Is there a bond in the 3dπ state of FH⁹⁺?

An electron in ℝ³ has H = −½Δ − 9/r_A − 1/r_B in atomic units, with A and B fixed R apart. In ξ = (r_A+r_B)/R and η = (r_B−r_A)/R, the level that becomes 3d in the united atom, 3dπ, has axial angular momentum m = 1, no node in ξ and one node in η. With its energy E(R), does W = E + 9/R have a well, or dip under its limit at infinite R?

Bounds are rounded outwards (lower ones down, upper ones up), with distances after "good to" rounded up. The percentage and the limit on t come from the printed numbers, and are rounded down.

2pπ and 3dπ never cross, so at large R they end at −81/8 (n = 2 on A) and −9/2 (n = 3 on A), 3dπ with parabolic numbers n₁ = 0, n₂ = 1. There W ≈ −9/2 + 8/R − 1/(2R²) + 1/(9R³) (uncertified), which repels at long range through the charges 1 and 8 of the fragments.

With E = −2p²/R², 2r_Ar_B(H−E) is the sum of X = −∂(ξ²−1)∂ + 1/(ξ²−1) + p²(ξ²−1) − 10Rξ on ξ > 1 and Y = −∂(1−η²)∂ + 1/(1−η²) + p²(1−η²) − 8Rη on |η| < 1. X's lowest eigenvalue α and Y's second β grow with p and cancel at the level, so 3dπ lies above a trial energy exactly when α + β > 0 there. On Laguerre and Legendre series, X and Y are diagonal plus a sum of squares. Dropping the squares beyond a cut gives exact floors under α and β, and zeroing the coefficients beyond it gives ceilings. At R = 20, cuts at N Laguerre and L Legendre terms give:
N | L | W ≥ | W ≤ | above −9/2?
2 | 13 | −6.888 | −3.458 | undecided
2 | 15 | −5.231 | −3.813 | undecided
2 | 17 | −4.609 | −4.005 | undecided
2 | 19 | −4.203 | −4.079 | yes
2 | 21 | −4.116 | −4.097 | yes
2 | 24 | −4.102 | −4.101 | yes

By the virial theorem the product RE falls as R grows, with slope −⟨−½Δ⟩. So a floor under E at R keeps W ≥ −9/2 inwards as far as (RE + 9)/(−9/2). From R = 20:
E(20) ≥ −4.56, so RW ≥ 20×(−4.56) + 9 = −82.2, good to 18.3.
E(18.3) ≥ −4.56, so RW ≥ 18.3×(−4.56) + 9 = −74.448, good to 16.6.
E(16.6) ≥ −4.57, so RW ≥ 16.6×(−4.57) + 9 = −66.862, good to 14.9.
E(14.9) ≥ −4.57, so RW ≥ 14.9×(−4.57) + 9 = −59.093, good to 13.2.
E(13.2) ≥ −4.58, so RW ≥ 13.2×(−4.58) + 9 = −51.456, good to 11.5.
E(11.5) ≥ −4.6, so RW ≥ 11.5×(−4.6) + 9 = −43.9, good to 9.8.
E(9.8) ≥ −4.61, so RW ≥ 9.8×(−4.61) + 9 = −36.178, good to 8.1.
E(8.1) ≥ −4.64, so RW ≥ 8.1×(−4.64) + 9 = −28.584, good to 6.4.
E(6.4) ≥ −4.67, so RW ≥ 6.4×(−4.67) + 9 = −20.888, good to 4.7.
E(4.7) ≥ −4.74, so RW ≥ 4.7×(−4.74) + 9 = −13.278, good to 3.
E(3) ≥ −4.89, so RW ≥ 3×(−4.89) + 9 = −5.67, good to 1.3.
E(1.3) ≥ −5.35, so RW ≥ 1.3×(−5.35) + 9 = 2.045, which isn't negative.
These 12 steps (60 ms) prove W ≥ −9/2 for all R ≤ 20. They exclude neither a well above −9/2 nor one beyond 20. The 8/R alone would allow steps of 8/(9/2) ≈ 1.78; the first is 1.7, and the shortest but the last 1.7.

At R = 20, E ≤ −4.5512 lies at least 0.0512 under −9/2, which is at least 11.3% of the repulsion 9/20. Multiplying both charges by t and dividing R by t multiplies E by t² and the repulsion by t³, so 3dπ would dip under its limit for t < 0.113.